The best order of 7 unequal inverse-square repellers in a linear harmonic trap

7 classical particles move on the x axis: 2 of kind A (charge q = 1, trap energy 0.5x² + 0.1x), 2 of kind B (charge q = 1, trap energy 0.5x²), 2 of kind C (charge q = 2, trap energy x² − 0.4x) and 1 of kind D (charge q = 3, trap energy 1.5x² − 1.5x). A pair at distance r adds qq′/r². Find the order in the ground state, and enclose its energy E₀.

Bounds, including the cost of other orders, are rounded outwards (lower ones down, upper ones up), and the closest rival's energy down and its slack up. Percentages come from the printed bounds.

In a fixed order each pair energy is convex in x′ − x, so it lies above its tangent at trial positions, a constant force 2qq′/r³. The particles then decouple. With G the net force on one from the others and the linear term, minimizing kx²/2 − Gx, where k = q, gives E ≥ E_trial − Σ (kx − G)²/(2k) for that whole order. Take AABCCDB at −3.2, −2.26, −1.44, −0.5, 0.6, 1.88, 3.17. For each later particle, a row gives the distance, the pair energy and the force on that particle.
A₁ | 0.94, 1.1317, 2.408 | 1.76, 0.3228, 0.367 | 2.7, 0.2743, 0.203 | 3.8, 0.1385, 0.073 | 5.08, 0.1163, 0.046 | 6.37, 0.0246, 0.008
A₂ | 0.82, 1.4872, 3.627 | 1.76, 0.6457, 0.734 | 2.86, 0.2445, 0.171 | 4.14, 0.175, 0.085 | 5.43, 0.0339, 0.012
B₃ | 0.94, 2.2635, 4.816 | 2.04, 0.4806, 0.471 | 3.32, 0.2722, 0.164 | 4.61, 0.0471, 0.02
C₄ | 1.1, 3.3058, 6.011 | 2.38, 1.0592, 0.89 | 3.67, 0.1485, 0.081
C₅ | 1.28, 3.6621, 5.722 | 2.57, 0.3028, 0.236
D₆ | 1.29, 1.8028, 2.795
particle | G | kx | slack
A₁ | −3.205 | −3.2 | 1.3×10⁻⁵
A₂ | −2.321 | −2.26 | 0.0019
B₃ | −1.477 | −1.44 | 0.00068
C₄ | −0.829 | −1 | 0.0073
C₅ | 1.168 | 1.2 | 0.00026
D₆ | 5.612 | 5.64 | 0.00013
B₇ | 3.152 | 3.17 | 0.00016
The rows' pair energies sum to 2.0082 + 2.5863 + 3.0634 + 4.5135 + 3.9649 + 1.8028, and the trap adds 16.2407. The minimum for AABCCDB is therefore in [34.169, 34.180].

trial for AABCCDB | lower | upper | gap/E₀
equal spacing 1.1 from −3.6, matched to the equilibrium | 23 | 36 | 38%
equilibrium rounded to 0.1 | 31.7 | 34.3 | 7.6%
equilibrium rounded to 0.01 | 34.169 | 34.180 | 0.032%
equilibrium rounded to 0.001 | 34.179180 | 34.179219 | 0.00011%

The closest rival, ABACCDB, taken at −3.2, −2.26, −1.44, −0.5, 0.6, 1.88, 3.17, has the unbalanced forces −0.004, 0.039, −0.137, 0.171, −0.032, −0.029, −0.018, so it can't go below its energy less its slack, 34.2617 − 0.0181 = 34.2436. Certifying all 630 orders at their equilibria, in interval arithmetic, took 1.6 s. The table has the lowest 14 and the highest two.
rank | order | spacings | E, at least
1 | AABCCDB | 0.94, 0.82, 0.95, 1.10, 1.28, 1.29 | 34.179216
2 | ABACCDB | 0.94, 0.82, 0.95, 1.10, 1.28, 1.29 | 34.2612
3 | BAACCDB | 0.93, 0.82, 0.95, 1.10, 1.28, 1.29 | 34.354
4 | AABBCCD | 0.93, 0.80, 0.76, 0.90, 1.10, 1.34 | 34.355
5 | ABABCCD | 0.93, 0.80, 0.76, 0.90, 1.10, 1.34 | 34.435
6 | ABBACCD | 0.93, 0.80, 0.75, 0.90, 1.10, 1.34 | 34.511
7 | BAABCCD | 0.92, 0.80, 0.76, 0.90, 1.10, 1.34 | 34.528
8 | AABCCBD | 0.94, 0.82, 0.94, 1.08, 0.92, 1.12 | 34.571
9 | AABBCDC | 0.93, 0.81, 0.76, 0.91, 1.25, 1.38 | 34.585
10 | AABCBCD | 0.93, 0.82, 0.93, 0.89, 0.91, 1.33 | 34.592
11 | BABACCD | 0.92, 0.80, 0.75, 0.90, 1.10, 1.34 | 34.603
12 | AACBCDB | 0.95, 1.01, 0.91, 0.91, 1.27, 1.29 | 34.614
13 | ABACCBD | 0.94, 0.81, 0.94, 1.08, 0.92, 1.12 | 34.653
14 | ABABCDC | 0.93, 0.80, 0.76, 0.91, 1.25, 1.38 | 34.665
629 | DCBABAC | 1.23, 0.84, 0.68, 0.69, 0.73, 0.98 | 43.51
630 | DCBBAAC | 1.23, 0.84, 0.68, 0.69, 0.73, 0.98 | 43.58
The first equilibrium's energy is at most 34.179217. So 34.179216 ≤ E₀ ≤ 34.179217, and the ground state is AABCCDB. Any other order costs at least 0.081 more, about 0.24% of E₀.